8 repelling beads joined by 9 springs

Classical beads a to h move in three dimensions. Each of the springs ab, bc, bf, cd, ch, de, ef, eh, fg has the energy r²/2, and each of the 28 pairs of beads adds −ln r, r being their distance. Springs can cross. Enclose the lowest energy E₀.

Bounds are rounded outwards (lower ones down, upper ones up), the best c down, and energies in other dimensions up. Gaps come from the printed bounds.

For any w > 0, −ln r ≥ m(w) − wr²/2 with m = (1 + ln w)/2, and equality at w = 1/r². Giving each pair a weight w leaves Σ m(w) plus a quadratic form in the positions, with the matrix Ω = L − L(w), where L is the springs' graph Laplacian and L(w) that of the weights. So Ω ⪰ 0 proves E₀ ≥ Σ m(w).

Equal weights. The degrees are 1, 3, 3, 2, 3, 3, 1, 2, and det(λ − L) = λ(λ − 2)(λ³ − 8λ² + 17λ − 8)². Its lowest nonzero root, 0.6571, must cover the eigenvalue 8w of L(w), so w = 0.08213 (rounded down) and E₀ ≥ −21.00.

Paths. There are 9, 12, 7 pairs at graph distances D = 1, 2, 3. Try w = c/D². By Cauchy–Schwarz a pair's r² is at most D times the sum of r² along a shortest path, so it loads each spring there by c/D, shared equally among such paths. The loads, divided by c, are
bc bf ef: 1 + 4/2 + 3/3 = 4
ab fg: 1 + 2/2 + 4/3 = 3.3333
cd ch de eh: 1 + 2/2 + 1/3 = 2.3333
Loads up to 1 keep Ω ⪰ 0, so c ≈ 0.2500. The unrounded c gives m ≈ −0.1931, −0.8863, −1.2918 and E₀ ≥ −21.42. Testing Ω directly allows c = 0.3458, for −16.88.

Free weights. E is convex in the Gram matrix of the beads, so its minimum in 7 dimensions is easy to find, and its unrounded distances give the best w, here rounded down.
pairs | D | r | w | m
ab fg | 1 | 1.820 | 0.301 | −0.1003
bc ef | 1 | 2.078 | 0.231 | −0.2327
bf | 1 | 2.029 | 0.242 | −0.2094
cd ch de eh | 1 | 1.468 | 0.464 | 0.1161
ac eg | 2 | 3.615 | 0.0765 | −0.7852
af bg | 2 | 3.590 | 0.0775 | −0.7787
bd bh df fh | 2 | 3.207 | 0.0972 | −0.6655
be cf | 2 | 2.811 | 0.126 | −0.5357
ce | 2 | 1.766 | 0.32 | −0.0697
dh | 2 | 1.589 | 0.396 | 0.0368
ad ah dg gh | 3 | 4.851 | 0.0425 | −1.0791
ae cg | 3 | 4.626 | 0.0467 | −1.0320
ag | 3 | 4.719 | 0.0449 | −1.0517
Ω has the diagonal 0.368, 1.828, 1.272, 0.397, 1.272, 1.828, 0.368, 0.397, and exact elimination finds only the positive pivots 0.368, 0.502, 0.480, 0.110, 0.008, 0.01, 0.0004. So E₀ ≥ −14.738. Weights of 14 digits (<0.01 s) give −14.722409, and with the best of 150 descents in 3D,
−14.722409 ≤ E₀ ≤ −14.722408.

Relative to the spring energy, which the virial theorem fixes at 14, the gap is 45% with equal weights, 48% with paths, 15% with the best c and under 0.0001% with free weights. The relaxed optimum spans 3 dimensions (numerically), with Σx² = 21.7, 14.8, 1.26 along its principal axes. The best energies found in 1D (−9.8631) and in 2D (−14.3499) obey the same bound.